Delsarte–Yudin bounds for 7 pure states on ℂP³ with the soft-core repulsion 1/(1 + (r/0.8)³)

N = 7 pure states of a system with 4 levels act as classical particles. Unit vectors x and y have the distance r = √(1 − |⟨x,y⟩|²). The energy E sums 1/(1 + (r/0.8)³) over all 21 pairs, and E₀ is its minimum. Particles may coincide.

Bounds, including those on the energy's second difference in N, are rounded outwards (lower ones down, upper ones up). Gaps and the slack on the trial come from the printed bounds.

Write 1/(1 + (r/0.8)³) as f(t), with t = |⟨x,y⟩|². The zonal polynomials of ℂP³ are P₁ = (4t − 1)/3, P₂ = (15t² − 10t + 1)/6, P₃ = (56t³ − 63t² + 18t − 1)/10, P₄ = (210t⁴ − 336t³ + 168t² − 28t + 1)/15, P₅ = (792t⁵ − 1650t⁴ + 1200t³ − 360t² + 40t − 1)/21, … By the addition theorem, each structure factor S_k = 1 + (2/7) Σ_pairs P_k(t) is a sum of squares. For h = Σ c_k P_k,
E = 24.5 c₀ − 3.5 h(1) + Σ_pairs (f − h) + 3.5 Σ_(k≥1) c_k S_k,
so E₀ ≥ 24.5 c₀ − 3.5 h(1) if h ≤ f and c₁, c₂, … ≥ 0. Numerically f = 0.456 + 0.432 P₁ + 0.172 P₂ + 0.0104 P₃ − 0.0298 P₄ − 0.0223 P₅ − 0.0102 P₆ + … The negative P₄ term rules out h = f.

Linear programs find h, and interval arithmetic proves h ≤ f. The dual optimum (uncertified) gives a particle w partners at each contact point t, and its first negative S_k shows the least degree worth trying next.
degree | t (w) with w ≥ 0.01 | f(t) | lower bound | next S_k ≤ −0.002 (k ≤ 14) | seconds
1 | 0.125 (6) | 0.385 | 8.0812480 | – | 0.05

The best of 300 descents has, numerically, the same distances around every particle. Its pairs lie at t = 1/8 (×21), where f = 0.3848. Its S_k start 0, 0.98, 1.2, 0.81, 1.1, 0.99. Its verified energy gives 8.0812480 ≤ E₀ ≤ 8.0812481. Random positions average 9.582, so the correlation energy (the amount that the upper bound saves) is 1.501. Relative to the correlation energy, the gap is under 0.0001% at degree 1.

A short certificate is exactly
h = 0.43555 + 0.3044 P₁,
with h ≤ f proved on 10 subintervals. It has h(1) = 0.73995 against f(1) = 1, so E₀ ≥ 8.0811500. Its slack on the trial is 9.81×10⁻⁵. From unrounded values, the S_k supply under 0.1% of that. The table shares out the rest, assigning the trial's pairs to the nearest local minimum of f − h.
t | P₁ | f | h | pairs | share of slack
0.125 | −0.167 | 0.38482 | 0.38482 | 21 | over 99.9%
1 | 1 | 1.00000 | 0.73995 | 0 | 0%

The same h gives E₀ ≥ 0.217775N² − 0.369975N for every N.
N | lower | upper
5 | 3.5945 | 3.6064
6 | 5.6200 | 5.6322
7 | 8.0811500 | 8.0812481
8 | 10.97780 | 10.98073
9 | 14.3100 | 14.3299
With the best bounds for 7, this puts E₀(8) − 2E₀(7) + E₀(6) between 0.435 and 0.451.